At which order in the interaction does each density-matrix bound fail? Tetrafluoroethylene (C₂F₄), (10e, 10o)

The model geometry is planar D2h, with these bond lengths in Å: C1–F1, C1–F2, C2–F3, C2–F4 1.32; C1–C2 1.33. Angle: F1–C1–C2 124°. H is the Coulomb Hamiltonian of 10 electrons in the 10 active orbitals of a ¹Ag CASSCF/def2-SVP solution, with 19 inner orbitals (5 ag, 1 b₁g, 1 b₂g, 3 b₃g, 1 au, 4 b₁u, 3 b₂u, 1 b₃u) kept full. The orbitals listed are the canonical Hartree–Fock orbitals of this H. This finite model is defined by its integrals in double precision, and its lower bounds say nothing about the continuum.

Orbitals (D2h labels; main atomic weights):
1 (b₁u): σ(C–F); F 2p 66%, C 2s 18%
2 (ag): σ(C–F); F 2p 71%, C 2p 15%
3 (b₂u): σ(C–F); F 2p 68%, C 2p 28%
4 (b₃g): σ(C–F); F 2p 74%, C 2p 23%
5 (b₃u): mixed π; C 2p 95%
6 (b₂g): π*(C1–C2); C 2p 89%, F 2p 9%
7 (b₁u): σ*(C–F, C–C); C 2s 39%, F 2p 26%
8 (ag): σ*(C–F); C 2s 34%, C 2p 25%, F 2p 24%
9 (b₂u): σ*(C–F); C 2p 52%, F 2p 25%, non-valence 15%
10 (b₃g): σ*(C–F); C 2p 62%, F 2p 17%, non-valence 12%

The determinant Φ with occupations |2222200000⟩ lies at −473.0327 hartree. E is H's lowest singlet eigenvalue, in millihartree (mEh) from there, and −E will be called the correlation energy. Now let F be Φ's Fock operator and H(λ) = F + λ(H − F), with integrals again in double precision. E(λ) is its lowest singlet eigenvalue minus ⟨Φ|H(λ)|Φ⟩. How do the lower bounds on E(λ)/λ² depend on λ?

Energy bounds are rounded outwards (lower ones down, upper ones up). The gaps and percentages that follow come from the printed numbers.

⟨H⟩ is linear in the one- and two-electron density matrices (the moments), so its minimum under conditions that every state obeys is a lower bound, here certified in interval arithmetic. The minimizing moments are called the optimum. With annihilators a, occupations n = a†a and their total N, ⟨B†B⟩ ≥ 0 for any linear combination B of monomials aa (D), a†a† (Q) or a†a (G). For aaa (T1) or a†aa (T2), the three-electron terms cancel in ⟨B†B + BB†⟩ ≥ 0. The moments are spin-invariant, and obey the sum rules ⟨X(N − 10)⟩ = ⟨XS_z⟩ = 0 for X = 1 or a†a.

The orbital energies are −1067, −1016, −947, −904, −450, 244, 610, 659, 665, 943 mEh. As λ → 0, E/λ² tends to the MP2 energy. In it, moving electrons i,j → a,b gives −c(x² + y² − xy)/Δ, with the repulsion integrals x = (i,a|j,b) and y = (i,b|j,a), the rise Δ in orbital energies, and c = 1, 2 or 4 orderings of the indices. The largest terms are:
5,5 → 6,6: (5,6|5,6) = 153, so −153²/1388 = −16.9
1,2 → 7,8: (1,7|2,8) = 74 and (1,8|2,7) = 67, so −4×(74² + 67² − 74×67)/3352 = −6.0
3,4 → 9,10: (3,9|4,10) = −71 and (3,10|4,9) = −61, so −4×(71² + 61² − 71×61)/3459 = −5.1
3,4 → 7,8: (3,7|4,8) = 57 and (3,8|4,7) = 59, so −4×(57² + 59² − 57×59)/3120 = −4.3
1,3 → 7,9: (1,7|3,9) = 66 and (1,9|3,7) = 49, so −4×(66² + 49² − 66×49)/3289 = −4.3
2,3 → 8,9: (2,8|3,9) = 65 and (2,9|3,8) = 50, so −4×(65² + 50² − 65×50)/3287 = −4.2
2,4 → 7,9: (2,7|4,9) = 59 and (2,9|4,7) = 54, so −4×(59² + 54² − 59×54)/3195 = −4.0
From unrounded integrals, all terms add up to −88.71 (uncertified).

Bounds on E/λ², from above by the numerically exact full-CI state Ψ, with each gap as a share of that correlation energy. Pauli caps each spin orbital at one electron, and – was not solved.
λ | weight of Φ | upper | D+Pauli | DQ | DG | DQG | DQG+T1 | DQG+T1+T2
1/32 | 0.99997 | −89.593 | −136610 (152378%) | −398 (344%) | −97.32 (8.6%) | −95.63 (6.7%) | −90.550 (1.1%) | –
1/16 | 0.99986 | −90.494 | −69380 (76568%) | −393 (334%) | −98.31 (8.6%) | −96.60 (6.7%) | −91.447 (1.1%) | –
1/8 | 0.9994 | −92.3585 | −35783 (38644%) | −383 (315%) | −100.36 (8.7%) | −98.61 (6.8%) | −93.304 (1.0%) | −92.3593 (0.00087%)
1/4 | 0.9974 | −96.3471 | −19001 (19621%) | −370 (284%) | −104.75 (8.7%) | −102.94 (6.8%) | −97.295 (0.98%) | −96.3502 (0.0032%)
1/2 | 0.9875 | −105.5622 | −10448 (9797%) | −356 (237%) | −115.00 (8.9%) | −113.04 (7.1%) | −106.632 (1.0%) | −105.5792 (0.016%)
1 | 0.921 | −131.1960 | −5795 (4317%) | −1537 (1072%) | −143.77 (9.6%) | −141.49 (7.8%) | −133.20 (1.5%) | −131.3292 (0.10%)
2 | 0.292 | −242.640 | −3439 (1317%) | −2645 (990%) | −265.5 (9.4%) | −262.7 (8.3%) | −249.49 (2.8%) | −243.852 (0.50%)
−1/2 | 0.9937 | −76.7722 | −16995 (22037%) | −666 (768%) | −83.57 (8.9%) | −82.13 (7.0%) | −78.003 (1.6%) | −76.7866 (0.019%)
−1 | 0.981 | −67.8454 | −10095 (14779%) | −5434 (7909%) | −74.88 (10%) | −73.78 (8.7%) | −69.676 (2.7%) | −67.9600 (0.17%)
seconds at λ = 1 | – | – | 0.1 | 0.3 | 0.4 | 0.4 | 1.3 | 5.3

If a gap in E goes as λᵖ, then doubling λ multiplies the gap in E/λ² by 2ᵖ⁻².
conditions | λ | p
D+Pauli | 1/32 to 1/16 | 2 + log₂(69289.506/136520.407) = 1.0
DQ | 1/32 to 1/16 | 2 + log₂(302.506/308.407) = 2.0
DG | 1/32 to 1/16 | 2 + log₂(7.816/7.727) = 2.0
DQG | 1/32 to 1/16 | 2 + log₂(6.106/6.037) = 2.0
DQG+T1 | 1/32 to 1/16 | 2 + log₂(0.953/0.957) = 2.0
DQG+T1+T2 | 1/4 to 1/2 | 2 + log₂(0.0170/0.0031) = 4.5
To judge by these couplings: D+Pauli fails already at first order; DQ, DG, DQG and DQG+T1 get the second-order (MP2) term wrong; DQG+T1+T2 has an error that falls much faster than λ².

An eigenvalue is the least value of a condition's mean square over B with coefficients of norm 1. These are uncertified, like the moments below (– if above −10⁻⁵).
λ | 1/8 | 1/4 | 1/2 | 1 | 2 | −1/2 | −1
G at the DQ optimum | −0.014 | −0.054 | −0.19 | −4.0 | −4.0 | −0.34 | −3.9
T1 at the DQG optimum | −0.00005 | −0.00020 | −0.00095 | −0.0060 | −0.076 | −0.00065 | −0.0027
T2 at the DQG optimum | −0.00008 | −0.00033 | −0.0015 | −0.0090 | −0.11 | −0.0013 | −0.0053

At λ = 1/4, the DQ optimum violates G, for example on orbital 5 [mixed π]. For B = a†₅↑a₅↓, B†B = (1−n₅↑)n₅↓ = n₅↓ − n₅↑n₅↓ has the rounded mean 0.000 in Ψ, but −0.002 in that optimum.

At λ = 1/4, the DQG optimum violates T1, for example on orbitals 1 [σ(C–F)], 5 [mixed π] and 6 [π*(C1–C2)]. Take B₁ = a₆↑a₁↓a₁↑ and B₂ = a₆↑a₅↓a₅↑ (braces are anticommutators).
rounded mean of | Ψ | DQG
{B₁†, B₁} = n₁↑n₁↓n₆↑ + (1−n₁↑)(1−n₁↓)(1−n₆↑) = 1 − n₁↑ − n₁↓ − n₆↑ + n₁↑n₁↓ + n₁↑n₆↑ + n₁↓n₆↑ | 0.00110 | 0.00107
{B₂†, B₂} = n₅↑n₅↓n₆↑ + (1−n₅↑)(1−n₅↓)(1−n₆↑) | 0.00002 | 0.00002
{B₁†, B₂} = [n₆↑ + (1−n₆↑)]a†₁↑a†₁↓a₅↓a₅↑ = a†₁↑a†₁↓a₅↓a₅↑ | 0.00010 | 0.00033
In the last column the cross term's size exceeds the Cauchy–Schwarz limit √(0.00107×0.00002) = 0.00015. For B = B₁ − 3B₂, ⟨B†B + BB†⟩ = 0.00107 + 9×0.00002 − 6×0.00033 = −0.00073, against 0.00068 in Ψ.

At λ = 1/4, the DQG optimum violates T2, for example on orbitals 1 [σ(C–F)], 5 [mixed π] and 6 [π*(C1–C2)]. Take B₁ = a†₅↓a₆↑a₁↑ and B₂ = a†₁↓a₆↑a₅↑.
rounded mean of | Ψ | DQG
{B₁†, B₁} = n₁↑(1−n₅↓)n₆↑ + (1−n₁↑)n₅↓(1−n₆↑) = n₅↓ − n₁↑n₅↓ + n₁↑n₆↑ − n₅↓n₆↑ | 0.00129 | 0.00120
{B₂†, B₂} = (1−n₁↓)n₅↑n₆↑ + n₁↓(1−n₅↑)(1−n₆↑) | 0.00002 | 0.00002
{B₁†, B₂} = −[n₆↑ + (1−n₆↑)]a†₁↑a†₁↓a₅↓a₅↑ = −a†₁↑a†₁↓a₅↓a₅↑ | −0.00010 | −0.00033
In the last column the cross term's size exceeds the Cauchy–Schwarz limit √(0.00120×0.00002) = 0.00015. For B = B₁ + 3B₂, ⟨B†B + BB†⟩ = 0.00120 + 9×0.00002 − 6×0.00033 = −0.00060, against 0.00087 in Ψ.

At λ = 2, the DQ optimum violates G, for example on orbitals 2, 3 [σ(C–F)]. For B = a†₃↑a₂↑, B†B = n₂↑(1−n₃↑) = n₂↑ − n₂↑n₃↑ has the mean 0.100 in Ψ, but −0.840 in that optimum.

At λ = −1, the DG optimum violates Q, for example on orbitals 1 [σ(C–F)], 5 [mixed π] and 6 [π*(C1–C2)]. Take B₁ = a†₆↑a†₆↓, B₂ = a†₅↑a†₅↓ and B₃ = a†₁↑a†₁↓.
rounded mean of | Ψ | DG
B₁†B₁ = (1−n₆↑)(1−n₆↓) = 1 − n₆↑ − n₆↓ + n₆↑n₆↓ | 0.9921 | 0.9898
B₂†B₂ = (1−n₅↑)(1−n₅↓) = 1 − n₅↑ − n₅↓ + n₅↑n₅↓ | 0.0061 | 0.0060
B₃†B₃ = (1−n₁↑)(1−n₁↓) = 1 − n₁↑ − n₁↓ + n₁↑n₁↓ | 0.0008 | 0.0021
B₁†B₂ = a₆↓a₆↑a†₅↑a†₅↓ = a†₅↑a†₅↓a₆↓a₆↑ | 0.0763 | 0.0783
B₁†B₃ = a₆↓a₆↑a†₁↑a†₁↓ = a†₁↑a†₁↓a₆↓a₆↑ | 0.0083 | 0.0314
B₂†B₃ = a₅↓a₅↑a†₁↑a†₁↓ = a†₁↑a†₁↓a₅↓a₅↑ | 0.0010 | −0.0015
For B = B₁ − 7B₂ − 6B₃, the last column gives ⟨B†B⟩ = 0.9898 + 49×0.0060 + 36×0.0021 − 14×0.0783 − 12×0.0314 − 84×0.0015 = −0.2396, against 0.2360 in Ψ.

The DQ gap is 112 times the DG gap with repulsion (λ = 1), and 763 times it with attraction (λ = −1).